Two electrons on a 3-sphere, between two solvable couplings

Two electrons on the surface of a 3-sphere in ℝ⁴ have H = −½(∇₁² + ∇₂²) + V, with V = 20/r along the chord r, for unit radius. For a radius of 20 bohr the energy is E/400 hartree. E is the lowest level of symmetry ¹S, whose states are functions of r alone.

Bounds are rounded outwards (lower ones down, upper ones up), and λ's fraction of the way between the solvable couplings is rounded down. Relative errors come from the printed numbers.

Write the state as f(r) times the free state with orbital momenta 0 and 0. On f, H = K + V, and means ⟨…⟩ have the weight r²(4 − r²)^(1/2) on [0, 2]. Here Krᵏ = ¼k(k + 4) rᵏ − k(k + 1) rᵏ⁻². With V = λ/r and ε = E, f = Σcₖrᵏ needs k(k + 1)cₖ = λcₖ₋₁ + [¼(k − 2)(k + 2) − ε]cₖ₋₂, with c₀ = 1.

To end at degree 5 the series needs ε = 45/4, and then c₁ = (1/2)λ, c₂ = −15/8 + (1/12)λ², c₃ = −(55/96)λ + (1/144)λ³, c₄ = 99/128 − (121/1920)λ² + (1/2880)λ⁴, c₅ = (539/3840)λ − (67/19200)λ³ + (1/86400)λ⁵ and c₆ = −429/7168 + (2651/322560)λ² − (19/172800)λ⁴ + (1/3628800)λ⁶. The largest zero of c₆, λ ≈ 17.4043, gives the nodeless ground state f ≈ 1 + 8.702r + 23.37r² + 26.64r³ + 13.54r⁴ + 2.529r⁵.

To end at degree 6 the series needs ε = 15, and then c₁ = (1/2)λ, c₂ = −5/2 + (1/12)λ², c₃ = −(25/32)λ + (1/144)λ³, c₄ = 3/2 − (57/640)λ² + (1/2880)λ⁴, c₅ = (389/1280)λ − (301/57600)λ³ + (1/86400)λ⁵, c₆ = −1/4 + (1187/53760)λ² − (7/38400)λ⁴ + (1/3628800)λ⁶ and c₇ = −(1423/57344)λ + (4481/6021120)λ³ − (13/3225600)λ⁵ + (1/203212800)λ⁷. The largest zero of c₇, λ ≈ 23.8461, gives likewise f ≈ 1 + 11.92r + 44.89r² + 75.54r³ + 63.13r⁴ + 25.63r⁵ + 4.031r⁶.

ε(λ) is concave, being a minimum of linear functions, and λ = 20 lies at least 0.40294 of the way from 17.4043 to 23.8461, so ε ≥ 45/4 + 0.40294 × 15/4 ≥ 12.7610. The two exact states, used as trial states, give the tangents 45/4 + 2.5957 × 0.58899 ≤ 12.7789 and 15 − 3.8461 × 0.57625 ≤ 12.7837, whose slopes are their means of 1/r.

At λ = 20 itself, take ε = 12.72, the best from a scan, and stop at degree 6, working with exact coefficients and rounding only for display:
f ≈ 1 + 10r + (2341/75)r² + 42.464r³ + 27.294r⁴ + 7.6226r⁵ + 0.56248r⁶
(K + V − 12.72)f ≈ 0.04423r⁵ + 1.282r⁶.
Both are positive, so Barta gives ε ≥ 12.72.
With 13.06 and degree 5:
f ≈ 1 + 10r + 31.157r² + 42.086r³ + 26.414r⁴ + 6.6531r⁵
(K + V − 13.06)f ≈ −0.5940r⁴ − 12.04r⁵.
Their signs differ everywhere, so the mean energy is lower and ε ≤ 13.06.

⟨Krᵏ⟩ = 0 and ⟨r⟩ = μ = (64/15)/π ≈ 1.358122 give ⟨r²⟩ = 2, ⟨r³⟩ = (16/7)μ, ⟨r⁴⟩ = 5, ⟨r⁵⟩ = (128/21)μ, ⟨r⁶⟩ = 14, ⟨r⁷⟩ = (4096/231)μ and ⟨r⁸⟩ = 42, and so on. So Barta's unrounded f has ⟨f²⟩ ≈ 265553, mean 12.72 + 0.0510238 and variance 0.000156. The series ends at degree 6 with one change of sign at λ ≈ 14.41, where the second level is therefore at least 15, and it rises with λ, so Temple subtracts 0.000156/(15 − 12.7710238).

Against the estimate ε ≈ 12.77099864 from 14 powers:
method | ε | relative error
chord | ≥ 12.7610 | 0.078%
series of degree 6 | ≥ 12.72 | 0.40%
Temple | ≥ 12.770953 | 0.00036%
better tangent | ≤ 12.7789 | 0.062%
series of degree 5 | ≤ 13.06 | 2.3%
mean of Barta's f | ≤ 12.771024 | 0.00020%
Hence 12.770953 ≤ E ≤ 12.771024.